Cutting a C₂₁H₁₅ anion with four hexagons into fragments: lower bounds in the extended Hubbard model

The neutral parent is C₂₁H₁₅, with the SMILES [CH2]c1cccc2c(C=C)cc3cc4ccccc4cc3c12. Its 21 carbons, numbered in that order, have one π orbital each, and the 24 bonds are 1–2–…–9, 10–11–…–21, 2–21, 6–21, 7–10, 11–20 and 13–18. The Hamiltonian is H = −t Σ hᵢⱼ + U Σ nᵢ↑nᵢ↓ + V Σ (nᵢ − 1)(nⱼ − 1), where hᵢⱼ = Σσ (c†ᵢσ cⱼσ + h.c.) hops along a bond. Here t = 1, U = 8 and V = 1.5 on the bonds, so energies are in units of t.

We bound E₀, the lowest energy of this finite lattice model with 22 π electrons, using interacting pieces of at most six atoms.

Bounds are rounded outwards (lower ones down, upper ones up, after a tiny safety margin that can shift even round values). Gaps and percentages come from the printed numbers.

From above, the best determinant found, which breaks spin symmetry with |n↑ − n↓| up to 0.95, gives −0.204 and a matrix-product state of bond dimension 300 gives E₀ ≤ −2.839, with a hopping energy of −17.8. For a lower bound, put xᵢ = nᵢ − 1 and qᵢ = xᵢ²/2. Since Σxᵢ = 1, the on-site terms equal 8Σqᵢ + 4, and any multiple μ(Σxᵢ − 1) can be subtracted. If H is cut into pieces, E₀ is at least the sum of their lowest eigenvalues, each taken over all electron numbers N and spins S (Anderson's bound).

Start with the bonds. Each term is shared equally among those of the 24 pieces that contain it. Here μ = 3.6, which leaves a constant of 7.6. Like pieces share a row.

piece | how many | N, S | energy ≥
−h₁₂ + 8q₁ + (8/3)q₂ − 3.6x₁ − 1.2x₂ + 1.5x₁x₂ | 1 | 2, 0 | −1.073
−h₂₃ + (8/3)q₂ + 4q₃ − 1.2x₂ − 1.8x₃ + 1.5x₂x₃ | 11 | 2, 0 | −1.318
−h₂,₂₁ + (8/3)(q₂ + q₂₁) − 1.2(x₂ + x₂₁) + 1.5x₂x₂₁ | 6 | 2, 0 | −1.501
−h₃₄ + 4(q₃ + q₄) − 1.8(x₃ + x₄) + 1.5x₃x₄ | 5 | 2, 0 | −1.109
−h₈₉ + 4q₈ + 8q₉ − 1.8x₈ − 3.6x₉ + 1.5x₈x₉ | 1 | 2, 0 | −0.845

So E₀ ≥ 7.6 − 1.073 − 11×1.318 − 6×1.501 − 5×1.109 − 0.845 = −23.367. The pieces' ground states disagree: ⟨q₈⟩ is 0.083 in {8, 9} but 0.155 in {7, 8} (the trial state has 0.056). Moving a little of a term to the piece where it contributes the higher energy raises the sum.

The next table tunes the shares, then adds a free-electron piece that spans the whole graph (its minimum is −Σ|one-electron levels|), and then lets overlapping pieces trade terms Sᵢ·Sⱼ, xᵢxⱼ and longer hops that cancel in the sum. Each entry has its own tuned μ. A piece that lies inside a larger one is dropped. A linking piece is a bond that those rings miss, with its neighbours if that makes at most six.

pieces | how many | atoms in each | equal | tuned | free piece | trades | gap/hopping energy | seconds
bonds | 24 | 2 | −23.23 | −22.56 | −15.42 | −15.42 | 71% | 1.9
stars (an atom and its neighbours) | 19 | 3–4 | −9.05 | −6.48 | −6.48 | −6.40 | 20% | 3.6
connected triples | 35 | 3 | −11.59 | −9.37 | −9.35 | −9.13 | 35% | 6.9
hexagons with linking pieces | 6 | 4–6 | −6.89 | −6.04 | −6.04 | −5.89 | 17% | 14
connected sets of four | 59 | 4 | −10.85 | −6.10 | −6.10 | −5.82 | 17% | 140
bonds with all their neighbours | 22 | 4–6 | −8.32 | −5.33 | −5.33 | −5.07 | 13% | 81

For the bonds with all their neighbours, the three steps remove 55%, 0% and 5% of the equal shares' gap. The connected sets of four end above the hexagons with linking pieces, although the latter have up to six atoms.

Here is a whole certificate on the hexagons with linking pieces, with the shares from the column “tuned” rounded. Here μ = 2.6, which leaves a constant of 6.6. A piece's slack is its mean in the trial state less its bound.

piece | copies | N, S | energy ≥ | slack
−h₁₂ − 0.5h₂₃ − 0.7h₂,₂₁ + 8q₁ + 5.7q₂ + 1.1q₃ + 1.2q₂₁ − 2.6x₁ − 1.7x₂ − 0.5x₃ − 0.4x₂₁ + 1.5x₁x₂ + 0.8x₂x₃ + 0.4x₂x₂₁ | 1 | 5, 1/2 | −1.174 | 0.252
−0.5h₂₃ − 0.3h₂,₂₁ − (h₃₄ + h₄₅ + h₅₆) − 0.4h₆,₂₁ + 2.3q₂ + 6.9q₃ + 8(q₄ + q₅) + 3.9q₆ + 2.1q₂₁ − 0.9x₂ − 2.1x₃ − 2.6(x₄ + x₅) − 1.4x₆ − 0.7x₂₁ + 0.7(x₂x₃ + x₆x₂₁) + 1.1x₂x₂₁ + 1.5(x₃x₄ + x₄x₅ + x₅x₆) | 1 | 7, 1/2 | −2.080 | 0.396
−0.6h₆₇ − (h₇₈ + h₈₉) − 0.3h₇,₁₀ + 1.2q₆ + 5.2q₇ + 8(q₈ + q₉) + 0.8q₁₀ − 0.4x₆ − 1.4x₇ − 2.6(x₈ + x₉) − 0.3x₁₀ + 0.5x₆x₇ + 1.5(x₇x₈ + x₈x₉) + 0.6x₇x₁₀ | 1 | 5, 1/2 | −1.444 | 0.328
−0.4h₆₇ − 0.6h₆,₂₁ − 0.7(h₇,₁₀ + h₁₁,₂₀) − (h₁₀,₁₁ + h₂₀,₂₁) + 2.9q₆ + 2.8q₇ + 7.2q₁₀ + 4.4q₁₁ + 4.8q₂₀ + 4.7q₂₁ − 0.8x₆ − 1.2x₇ − 2.3x₁₀ − 1.5(x₁₁ + x₂₁) − 1.4x₂₀ + x₆x₇ + 0.8x₆x₂₁ + 0.9x₇x₁₀ + 1.5(x₁₀x₁₁ + x₂₀x₂₁) + 0.5x₁₁x₂₀ | 1 | 7, 1/2 | −2.584 | 0.959
−(h₁₁,₁₂ + h₁₂,₁₃ + h₁₈,₁₉ + h₁₉,₂₀) − 0.3(h₁₁,₂₀ + h₁₃,₁₈) + 3.6q₁₁ + 8(q₁₂ + q₁₉) + 3.8(q₁₃ + q₁₈) + 3.2q₂₀ − 1.1x₁₁ − 2.6(x₁₂ + x₁₉) − (x₁₃ + x₁₈) − 1.2x₂₀ + 1.5(x₁₁x₁₂ + x₁₂x₁₃ + x₁₈x₁₉ + x₁₉x₂₀) + x₁₁x₂₀ + x₁₃x₁₈ | 1 | 7, 1/2 | −2.730 | 0.851
−(h₁₃,₁₄ + h₁₄,₁₅ + h₁₅,₁₆ + h₁₆,₁₇ + h₁₇,₁₈) − 0.7h₁₃,₁₈ + 4.2(q₁₃ + q₁₈) + 8(q₁₄ + q₁₅ + q₁₆ + q₁₇) − 1.6(x₁₃ + x₁₈) − 2.6(x₁₄ + x₁₅ + x₁₆ + x₁₇) + 1.5(x₁₃x₁₄ + x₁₄x₁₅ + x₁₅x₁₆ + x₁₆x₁₇ + x₁₇x₁₈) + 0.5x₁₃x₁₈ | 1 | 7, 1/2 | −2.754 | 0.540

So E₀ ≥ 6.6 − 1.174 − 2.080 − 1.444 − 2.584 − 2.730 − 2.754 = −6.166. The slacks add up to 3.326, which is this certificate's gap up to rounding, and 29% of that lies in the piece on {6, 7, 10, 11, 20, 21}. The best entry in the table of all the cuts gives −5.07 ≤ E₀ ≤ −2.839.